Self-gravitating matter in 3D: 15 fermions (13 up, 2 down)

In the 3D continuum, with ħ = G = m = 1, 15 fermions (13 up, 2 down) have H = Σ pᵢ²/2 − Σ 1/rᵢⱼ, with 105 pairs. Bound the lowest energy E at zero total momentum.

Final and intermediate bounds are rounded outwards (lower ones down, upper ones up). Gaps come from the printed bounds.

1. Pairs. Since Σ pᵢ² = Σ (pᵢ − pⱼ)²/15, H is 2/15 of a sum over pairs of −∇² − 15/(2r), whose lowest even and odd levels are −225/16 and −225/64. Ignoring the Pauli principle, E ≥ −14·(225/16) = −1575/8 ≥ −196.88.
The swaps of internal states sum to at least the total content (column − row) of the Young diagram with rows 13, 2, which is 78 − 1 = 77. So on average at least 91 pairs are odd in space, and E ≥ −(2/15)(14·(225/16) + 91·(225/64)) = −2205/32 ≥ −68.91.

2. Each particle as a nucleus. Following Lévy-Leblond, H = Σᵢ Σⱼ (pⱼ²/28 − 1/(2rᵢⱼ)) over j ≠ i. For each i the other 14 are independent fermions with levels −7/(4n²), where n = 1, 2, 3, … has 1, 4, 9, … orbitals.
For 13 choices of i they fill the shells as 2, 5, 7, and Σ 1/n² = 2 + 5/4 + 7/9 = 145/36.
For two choices of i they fill the shells as 2, 4, 8, and Σ 1/n² = 2 + 4/4 + 8/9 = 35/9.
So E ≥ −(7/4)·(13·(145/36) + 2·(35/9)) = −15155/144 ≥ −105.25.

3. A determinant. Fill the unit oscillator's orbitals, labelled by Cartesian quanta: (0,0,0) (1,0,0) (0,1,0) (0,0,1) (2,0,0) (1,1,0) (1,0,1) (0,2,0) (0,1,1) (0,0,2) (3,0,0) (0,3,0) (0,0,3) for spin up; (0,0,0) (1,0,0) for spin down. The pair distribution follows from the form factors ⟨a|e^(ik·r)|b⟩, quoted without e^(−x/2), where x = k²/2. Each mode contributes the Laguerre polynomial Lₙ(y) on the diagonal, and the squared modulus (m!/n!)y^(n−m)[Lₘ^(n−m)(y)]² between m < n quanta, with y half the square of that component of k.
Averaged over directions, the square of the diagonal form factors' sum is 225 − 250x + 1673x²/15 − 535x³/21 + 338x⁴/105 − 17x⁵/77 + 241x⁶/36036.
Exchange removes the sum of all squared moduli, 13 + 6.8x² − 62x³/35 + 13x⁴/21 − 5x⁵/77 + 241x⁶/36036 (spin up) and 2 + x²/5 (spin down).
Halving the rest, Σ⟨e^(ik·rᵢⱼ)⟩ = (105 − 125x + 784x²/15 − 2489x³/210 + 1.3x⁴ − 6x⁵/77)e^(−x). By Fourier transformation, xʲe^(−x) adds to ⟨rˢ⟩ the Gaussian's value times (−s/2)(1 − s/2)…(j − 1 − s/2).
In Σ⟨1/rᵢⱼ⟩ the powers of x count as 1, 1/2, 3/4, 15/8, … times √(2/π), which gives (105 − 125/2 + 39.2 − 2489/112 + 273/32 − 405/176)·√(2/π) ≥ 52.426.
No particle can lose a quantum, so the centre of mass is in its ground state, and the relative motion has the oscillator energy 25 + 21 = 46, half of it kinetic.
The best dilation gives E ≤ −52.426²/92 ≤ −29.87. Jensen's inequality with Σ⟨rᵢⱼ²⟩ = 690 would have given only −105³/(690·92) ≤ −18.23.

Result: −68.91 ≤ E ≤ −29.87. Relative to the trial state's total binding, 29.87, the gaps are 559% (pairs), 131% (even and odd pairs) and 252% (Lévy-Leblond). As bosons in one Gaussian, the 15 would reach −(105·√(2/π))²/42 ≤ −167.11, so the Pauli principle costs at least 98.2.

Second case. With ħ = G = m = 1, 15 fermions (12 up, 3 down) have H = Σ pᵢ²/2 − Σ 1/rᵢⱼ, with 105 pairs.

1. Pairs. Since Σ pᵢ² = Σ (pᵢ − pⱼ)²/15, H is 2/15 of a sum over pairs of −∇² − 15/(2r), whose lowest even and odd levels are −225/16 and −225/64. Ignoring the Pauli principle, E ≥ −14·(225/16) = −1575/8 ≥ −196.88.
The swaps of internal states sum to at least the total content (column − row) of the Young diagram with rows 12, 3, which is 66 + 0 = 66. So on average at least 171/2 pairs are odd in space, and E ≥ −(2/15)((39/2)(225/16) + (171/2)(225/64)) = −4905/64 ≥ −76.65.

2. Each particle as a nucleus. Following Lévy-Leblond, H = Σᵢ Σⱼ (pⱼ²/28 − 1/(2rᵢⱼ)) over j ≠ i. For each i the other 14 are independent fermions with levels −7/(4n²), where n = 1, 2, 3, … has 1, 4, 9, … orbitals.
For twelve choices of i they fill the shells as 2, 6, 6, and Σ 1/n² = 2 + 6/4 + 6/9 = 25/6.
For three choices of i they fill the shells as 2, 5, 7, and Σ 1/n² = 2 + 5/4 + 7/9 = 145/36.
So E ≥ −(7/4)·(12·(25/6) + 3·(145/36)) = −5215/48 ≥ −108.65.

3. A determinant. Fill the unit oscillator's orbitals, labelled by Cartesian quanta: (0,0,0) (1,0,0) (0,1,0) (0,0,1) (2,0,0) (1,1,0) (1,0,1) (0,2,0) (0,1,1) (0,0,2) (3,0,0) (0,3,0) for spin up; (0,0,0) (1,0,0) (0,1,0) for spin down.
Averaged over directions, the square of the diagonal form factors' sum is 225 − 230x + 93.2x² − 2017x³/105 + 1669x⁴/756 − x⁵/7 + 118x⁶/27027.
Exchange removes the sum of all squared moduli, 12 + 6.2x² − 53x³/35 + 125x⁴/252 − 10x⁵/231 + 118x⁶/27027 (spin up) and 3 + 8x²/15 (spin down).
Halving the rest, Σ⟨e^(ik·rᵢⱼ)⟩ = (105 − 115x + 1297x²/30 − 929x³/105 + 647x⁴/756 − 23x⁵/462)e^(−x).
In Σ⟨1/rᵢⱼ⟩ the powers of x count as 1, 1/2, 3/4, 15/8, … times √(2/π), which gives (105 − 115/2 + 32.425 − 929/56 + 3235/576 − 1035/704)·√(2/π) ≥ 53.842.
No particle can lose a quantum, so the centre of mass is in its ground state, and the relative motion has the oscillator energy 23 + 21 = 44, half of it kinetic.
The best dilation gives E ≤ −53.842²/88 ≤ −32.94. Jensen's inequality with Σ⟨rᵢⱼ²⟩ = 660 would have given only −105³/(660·88) ≤ −19.93.

Result: −76.65 ≤ E ≤ −32.94. Relative to the trial state's total binding, 32.94, the gaps are 498% (pairs), 133% (even and odd pairs) and 230% (Lévy-Leblond). As bosons in one Gaussian, the 15 would reach −(105·√(2/π))²/42 ≤ −167.11, so the Pauli principle costs at least 90.46.